Casimir inequalities for the spin-½ Heisenberg branched chain

Each cell n ∈ ℤ has spins aₙ, bₙ and cₙ of length ½ (ħ = 1), and

H = Σₙ [4 (aₙ·cₙ + cₙ·aₙ₊₁) + 3 aₙ·bₙ].

Bound the ground-state energy per cell, e, in exact rationals by adding angular momenta.

Bounds and percentage ranges are rounded outwards (lower ends down, upper ends up), but a fraction's decimal after ≈ is rounded to the nearest. The gap and percentages come from the printed bounds.

Averaged over n, let x = ⟨aₙ·cₙ + cₙ·aₙ₊₁⟩/2 and y = ⟨aₙ·bₙ⟩, so that e = 8x + 3y. A block here is two groups of spins, with one coupling inside each and one between them. The pairs in a group of total length A add up to [A(A + 1) − Σs(s + 1)]/2, and groups of lengths A ≥ B have a scalar product in [−B(A + 1), AB]. A block's lowest level, averaged over its images under the lattice's symmetries, is a linear inequality on the means, and a linear program combines these.

Single bonds give x ≥ −3/4 and y ≥ −3/4, so e ≥ −6 − 9/4 = −33/4 = −8.25.

Blocks of three spins:
- c₁·(a₁ + a₂) ≥ −½×(1 + 1), so x ≥ −1/2 (the last optimum had −3/4).
- a₁·(b₁ + c₁) ≥ −½×(1 + 1), so x + y ≥ −1 (was −3/2).
Then e = 5x + 3(x + y) ≥ −5/2 − 3 = −11/2 = −5.5. An optimal point is x = −1/2, y = −1/2.

Blocks of four spins:
- a₂·(c₁ + b₂ + c₂) ≥ −½×(3/2 + 1), so 2x + y ≥ −5/4 (was −3/2).
Then e = 2x + 3(2x + y) ≥ −1 − 15/4 = −19/4 = −4.75. An optimal point is x = −1/2, y = −1/4. Such blocks of five or six gain nothing in x and y alone.

All two-group blocks of up to six among seven consecutive spins (ordered a₁, b₁, c₁, a₂, …), with 13 unknowns, stay at −19/4.

From above, take products of blocks in which two groups at full length are coupled to their least total spin. The projection theorem gives the moments, and a bond between blocks has their product. Periods of 1, 2 and 3 cells were searched.
- Single spins, repeated every cell: point a₁ up and b₁, c₁ down. Then x = −1/4 and y = −1/4, so e ≤ −11/4 = −2.75.
- Pairs, repeated every cell: couple c₁ with a₂ to a singlet, so that ⟨c₁·a₂⟩ = −3/4; point b₁ up. Then x = (−3/4 + 0)/2 = −3/8 and y = 0, so e ≤ −3.
- Up to five spins, repeated every cell: couple b₁ + c₁ (spin 1) with a₁ to total spin ½, pointing up, so that, for example, ⟨a₁·b₁⟩ = −1/2, ⟨bᶻ₁⟩ = 1/3 and ⟨aᶻ₁⟩ = −1/6. Then x = (−1/18 − 1/2)/2 = −5/18 and y = −1/2, so e ≤ −67/18 ≈ −3.7222.

Numerically, locally translation-invariant density matrices on 11 spins certify e ≥ −4.3569 (1 s for the best cluster tried), and a matrix-product state of bond dimension 32 certifies e ≤ −4.3505 (1 s). The gap between the rational bounds −19/4 and −67/18 is 1.03, about 24% of |e| ≈ 4.3505. By the numerical bounds, the rational lower bound's own error is 38 to 39% of that gap.

The matrix-product state has x = −0.389 and y = −0.413 (uncertified). Its excess over −19/4 is the sum of each inequality's slack times its multiplier:

inequality | slack | multiplier | product
x ≥ −1/2 | 0.111 | 2 | 0.222
2x + y ≥ −5/4 | 0.059 | 3 | 0.177

These products, from the rounded means, add up to 0.399.

With coupling J on the y bonds, e = 8x + Jy. The inequalities above give:

J | optimal x, y | e ≥
0 to 4 | −1/2, −1/4 | −4 − (1/4)J
4 to 16 | −1/4, −3/4 | −2 − (3/4)J